Casimir bounds for Ni₄Fe₂ as an offset stack of two triangles

Sites 1, 3, 4, 6 are Ni²⁺ (s = 1); sites 2, 5 are Fe³⁺ (s = 5/2). H = Σ J Sᵢ·Sⱼ over 9 bonds (model values, cm⁻¹):
J = 40 on 1–2, 2–3, 4–5, 5–6
J = 20 on 2–4, 3–5
J = 12 on 1–3, 4–6
J = 4 on 3–4
Bound E₀, the lowest of its 2916 energies, by splitting H into solvable pieces.

Bounds are rounded outwards (lower ones down, upper ones up). Gaps, the slack and its shares come from the printed numbers.

If H is a sum of pieces, E₀ is at least the sum of their lowest eigenvalues. S(A) sums the spins on the sites A, so S(A)² = Σ s(s+1) + 2Σ Sᵢ·Sⱼ. Two such spins of sizes a and b, coupled to c (written a ⊗ b → c), have S(A)·S(B) = [c(c+1) − a(a+1) − b(b+1)]/2. Images are under (1 6)(2 5)(3 4).

Minimizing each bond, E₀ ≥ −4×40×1×(5/2 + 1) − 2×12×1×(1 + 1) − 2×20×1×(5/2 + 1) − 4×1×(1 + 1) = −756. That would need S₃·S(1,2,4,5) = −2×2 − 2×3.5 = −11, below its minimum −8.

A star is a site with some of its neighbours. A linear program shares the couplings among stars:
  2 S₃·S(2,4,5) ≥ −2×1×(6 + 1) = −14; likewise S₄·S(2,3,5)
  12 S₁·S(2,3) ≥ −12×1×(7/2 + 1) = −54; likewise S₆·S(4,5)
  20 S₂·S(1,3) ≥ −20×2×(5/2 + 1) = −140; likewise S₅·S(4,6)
  18 S₃·S(2,5) ≥ −18×1×(5 + 1) = −108; likewise S₄·S(2,5)
  8 S₁·S₂ ≥ −8×1×(5/2 + 1) = −28; likewise S₅·S₆
Pairs in several pieces get their full J: 20 + 12 + 8 = 40 on 1–2; 20 + 18 + 2 = 40 on 2–3; 18 + 2 = 20 on 2–4; 2×2 = 4 on 3–4 (and pairs equivalent by symmetry). So E₀ ≥ −2×14 − 2×54 − 2×140 − 2×108 − 2×28 = −688. No weights do better: ⟨Sᵢ·Sⱼ⟩ = −3.5 on 1–2, 2–3, 4–5, 5–6; −1 on 1–3, 3–4, 4–6; −2.5 on 2–4, 3–5 obeys all such inequalities at this energy. But it makes S(1,2,3)² = 12.75 + 2×(−2×3.5 − 1) = −3.25, below its minimum 0.75.

Adding triangles:
  6 S(1,2,3)² ≥ 6×(1/2)×(3/2) = 4.5; likewise S(4,5,6)²
  8 S₂·S(1,3) ≥ −8×2×(5/2 + 1) = −56; likewise S₅·S(4,6)
  S(2,3,4)² ≥ (1/2)×(3/2) = 0.75; likewise S(3,4,5)²
  18 S₃·S(2,5) ≥ −18×1×(5 + 1) = −108; likewise S₄·S(2,5)
  20 S₁·S₂ ≥ −20×1×(5/2 + 1) = −70; likewise S₅·S₆
Pairs in several pieces get their full J: 20 + 12 + 8 = 40 on 1–2; 18 + 12 + 8 + 2 = 40 on 2–3; 18 + 2 = 20 on 2–4; 2×2 = 4 on 3–4 (and pairs equivalent by symmetry). Subtract the squares' s(s+1) terms, 28×2 + 14×8.75 = 178.5. So E₀ ≥ 2×4.5 − 2×56 + 2×0.75 − 2×108 − 2×70 − 178.5 = −636. Bicliques such as S(1,4)·S(2,3) gain nothing.

S(A)², S(B)² and S(A)·S(B) commute, so mixed pieces are solvable too, bonded or not:
  20 S(2,5)·S(3,4) + 2 S(3,4)² is least at 5 ⊗ 2 → 3: 20×(−12) + 2×6 = −228
  20 S₂·S(1,3) + 6 S(1,3)² is least at 5/2 ⊗ 2 → 1/2: 20×(−7) + 6×6 = −104 [2 images]
  20 S₁·S₂ ≥ −20×1×(5/2 + 1) = −70; likewise S₅·S₆
Pairs in several pieces get their full J: 2×20 = 40 on 1–2, 2–3 (and pairs equivalent by symmetry). Subtract the squares' s(s+1) terms, 28×2 = 56. So E₀ ≥ −228 − 2×104 − 2×70 − 56 = −632.

Any state's mean energy bounds E₀ from above. A collinear state with 2, 5 down frustrates 1–3, 3–4, 4–6 and gives −4×100 − 2×50 + 4 + 2×12 = −472. In a coupled state Sᵢ acts as gᵢS(A) (projection theorem), with g = 1 at first. Joining A to B adds the energy K times the product S(A)·S(B), where K = Σ J gᵢgⱼ over the bonds between them:
  Align S(3,4) to 2: g = 1/2, inner bonds 4×1 = 4.
  S₅ with S₆, 5/2 ⊗ 1 → 3/2: product (3.75 − 8.75 − 2)/2 = −3.5, K = 40, energy −140; g scales by (8.75 − 3.5)/3.75 = 7/5 and −2/5.
  S₁ with S₂, 1 ⊗ 5/2 → 3/2: product (3.75 − 2 − 8.75)/2 = −3.5, K = 40, energy −140; g scales by (2 − 3.5)/3.75 = −2/5 and 7/5.
  S(1,2) with S(5,6), 3/2 ⊗ 3/2 → 3: product (12 − 3.75 − 3.75)/2 = 2.25, K = 0, energy 0; g scales by 1/2 and 1/2.
  S(1,2,5,6) with S(3,4), 3 ⊗ 2 → 1: product (2 − 12 − 6)/2 = −8, K = 2×12×(−1/5)×(1/2) + 2×40×(1/2)×(7/10) + 2×20×(1/2)×(7/10) = 39.6, energy −316.8.
So E₀ ≤ 4 − 2×140 − 316.8 = −592.8, with S = 1.

method | certified E₀ | relative gap to −605.30
9 bonds | ≥ −756.00 | 25%
+ 32 stars | ≥ −688.00 | 14%
+ 4 triangles | ≥ −636.00 | 5.1%
+ 3 bicliques | ≥ −636.00 | 5.1%
5 pieces as above | ≥ −632.00 | 4.4%
SDP, ⟨O†O⟩ ≥ 0 for O linear in the spins (9 moments, <0.1 s) | ≥ −780.67 | 29%
SDP, O quadratic (75 moments, <0.1 s) | ≥ −606.03 | 0.12%
collinear | ≤ −472.00 | 22%
coupled | ≤ −592.80 | 2.1%
diagonalization (blocks ≤ 74, <0.1 s) | −605.31 to −605.30 | 0

Uncertified ⟨Sᵢ·Sⱼ⟩, averaged over images, in the ground state (coupled state in brackets): −3.45 (−3.50) on 1–2, 0.97 (0.80) on 1–3, −3.19 (−2.80) on 2–3, −2.53 (−2.80) on 2–4, 0.94 (1.00) on 3–4. The last split's slack, −605.3 + 632 = 26.7, divides among its pieces by how far their means in that state (from unrounded correlations) exceed their minima:
piece | mean | minimum | share with images
20 S₂·S(1,3) + 6 S(1,3)² | −97.14 | −104 | 51%
20 S(2,5)·S(3,4) + 2 S(3,4)² | −217.1 | −228 | 41%
20 S₁·S₂ | −69.0 | −70 | 7%
Rounding makes the shares total 99%.

Diagonalization finds S = 1 for the ground state. It puts other total spins, led by 2, above −552.75, so at least 52.55 cm⁻¹ higher.